Making a bootstrap see the offset charge of a Cooper-pair box with Josephson energy −8 cos φ + 0.5 cos 2φ

An island has H = 4(n − g)² + V in units of e²/2C, with V = −8 cos φ + 0.5 cos 2φ and offset charge g = 0.4. The phase has period 2π, and n = −i d/dφ counts Cooper pairs, with no cut-off. Bound the ground energy E₀.

Bounds, including those on ε and the shift, are rounded outwards (lower ones down, upper ones up). Gaps and percentages come from the printed numbers.

The charging energy is 4n² − 3.2n + 0.64. With u = exp(iφ), n − g has the same commutators as n, so squares alone can't prove more than the ground energy at g = 0. But charges are integers, which makes P = n(n − 1) nonnegative.

The bound that ignores the offset is min ε, where ε is the local energy of any exp F at g = 0. Take
  F = 1.07 cos φ − 0.07 cos 2φ
  ∂F = −1.07 sin φ + 0.14 sin 2φ
  ε = −2.329 − 3.1208 cos φ + 1.6698 cos 2φ − 0.5992 cos 3φ + 0.0392 cos 4φ
A sum of squares proves ε ≥ −4.35, so E₀ ≥ −4.35. On the charge states −1, 0, 1, 2,
  H = [7.84, −4, 0.25, 0; −4, 0.64, −4, 0.25; 0.25, −4, 1.44, −4; 0, 0.25, −4, 10.24],
and the vector (0.32, 1, 0.88, 0.23) gives E₀ ≤ −4.075.

Level L imposes ⟨O†O⟩ ≥ 0 on products of up to L of V's exponentials, or up to L − 1 and one charge, and ⟨O†PO⟩ ≥ 0 on products of up to L − 1. The duals are checked exactly. The gap is the distance to the best upper bound, relative to the shift E₀(g) − E₀(0) ≈ 0.0215.

L | free moments | lower bound without P | with P | gap | seconds
1 | 8 | −4.260 | −4.260 | 7.2 | 0.02
2 | 20 | −4.1320 | −4.1080 | 0.17 | 0.04
3 | 32 | −4.12634 | −4.104417 | 0.0016 | 0.07
4 | 44 | −4.125934 | −4.10438253 | 1.2×10⁻⁵ | 0.1
5 | 56 | −4.12591409 | −4.104382280 | 9.3×10⁻⁸ | 0.3

A trial state with |n| ≤ 30 gives E₀ ≤ −4.104382278. At g = 0, the last bound without P and a similar trial state put E₀(0) in [−4.12591409, −4.125913253], so the shift lies in [0.021530973, 0.021531812]. At level 2 the heaviest term with P is about 1.1 O†PO, with O ≈ 1 − 0.3u − 0.4u⁻¹ + 0.1u² + 0.1u⁻², rounded to tenths and without any smaller terms.

kept at level 3 (selected cases) | lower bound | part of the full gain
no P | −4.12634 | 0%
only ⟨P⟩ ≥ 0 | −4.12634 | 0%
⟨O†PO⟩ with up to one exponential | −4.10789 | 84.2%
everything | −4.10442 | 100%

The last optimum without P has ⟨n⟩ = g and ⟨n(n − 1)⟩ = 0.15, so ⟨P⟩ ≥ 0 by itself doesn't exclude it.

As the offset varies:

g | E₀, from level 3 and a trial state
0.1 | [−4.12436, −4.12366]
0.2 | [−4.11824, −4.11774]
0.3 | [−4.11052, −4.11038]
0.5 | [−4.102096, −4.102080]